Bose–Bose mixture on the tetragonal lattice at filling 1/2 + 1/4

Each site of the infinite tetragonal lattice (square layers directly above one another) holds any number of bosons a and b, with n = n_a + n_b. A site has 4 in-plane bonds and 2 interlayer bonds.
H = −Σ_in-plane K_ij − ½ Σ_interlayer K_ij + Σ u_i, with K_ij = a_i†a_j + b_i†b_j + h.c. and u = (5/2)n_a(n_a − 1) + (5/2)n_b(n_b − 1) + (15/4)n_a n_b.
Bound e, the lowest energy per site at mean density ⟨n_a⟩ = 1/2 and ⟨n_b⟩ = 1/4.

Bounds and percentage ranges are rounded outwards (lower ends down, upper ends up). Gaps and other percentages come from the printed numbers.

Anderson's bound writes H as a sum of overlapping cluster Hamiltonians h, each at least its lowest level. A chemical potential handles the density: replacing u by v = u + 2.9n_a + 3.3n_b shifts e by 2.275. Each h conserves N = Σ n, so small N can be diagonalized (levels at or near the minimum are rounded down, to certified floors). For the tail of large N, h is bounded by a sum of one-site floors, since ±K_ij ≤ n_i + n_j, and minimizing over the composition gives u ≥ (35/16)n² − (5/2)n. Of the coefficients of n_a and n_b, the lower is used for n.
An in-plane bond has h = −K₁₂ + 0.2(v₁ + v₂). On |a, b⟩, |ab, 0⟩ (symmetrized) it is [1.24, −2; −2, 1.99]. For N = 0…3 the lowest levels, with their (N_a, N_b), are 0, −0.4201 (1, 0), −0.4199 (1, 1), −0.039 (2, 1). For whole n the floor is 0.4375n² − 0.92n ≥ 0.6n − 1.29 on each end, so h ≥ 0.6N − 2.58, which is at least −0.18 from N = 4 on.
An interlayer bond has 1/2 times the h of an in-plane bond.
So e ≥ −2.275 + 2 × (−0.4201) − 0.2101 ≥ −3.326.

Trial states bound e from above. The best Gutzwiller product of one-site states that was found has probabilities P(0), P(1), … ≈ 0.399, 0.464, 0.124, 0.012, 0.001, <0.001, … with |⟨a⟩| = 0.69 and |⟨b⟩| = 0.49. From its unrounded amplitudes, on-site energy 0.717 and hopping −3.538 give e ≤ −2.821. Products of clusters of 2 sites, holding 1/4 of the in-plane bonds, give −2.827. Those of 3 sites, holding 1/3 of the in-plane bonds, give −2.829.

In the table, a cluster's bonds first have equal weights within a class, each with its share of its ends. Then each u, n_a, n_b and bond gets its own weight. The chemical potential is optimized for every entry. Sectors up to the listed N are certified one by one, on symmetric states, which hold the lowest level by Perron–Frobenius. Gaps from the reweighted bounds to −2.829 are relative to T = 3.54, the size of the hopping energy in the cluster product.
clusters | sites | N ≤ | states in the largest sector | e ≥ (equal) | e ≥ (reweighted) | gap | seconds
bonds | 2, 2 | 18 | 50 | −3.325 | −3.325 | 14% | 2
pairs of adjacent bonds of one class | 3, 3 | 7 | 78 | −3.177 | −3.173 | 9.7% | 0.6
4-rings | 4, 4 | 8 | 313 | −3.127 | −3.126 | 8.4% | 1

For the 4-rings, leaving the weights of n, of u or of the bonds unoptimized gives −3.126, −3.127 or −3.127. With all weights free, also making equivalent sites agree on every P(n) up to n = 4 adds nothing visible. Thus −3.126 ≤ e ≤ −2.829, and the Gutzwiller bound is too high by 0.22% to 8.7% of T.

With the hopping scaled by s, using reweighted 4-rings:
s | e ≥ | Gutzwiller e ≤
1/4 | −0.554 | −0.397
1/2 | −1.355 | −1.117
3/4 | −2.227 | −1.949
5/4 | −4.038 | −3.714
3/2 | −4.958 | −4.618
2 | −6.808 | −6.447
As e is concave in s, the true hopping energy at s = 1 is at least (−6.808 + 2.829)/1 = −3.979 and at most (−2.829 + 0.554)/0.75 < −3.033.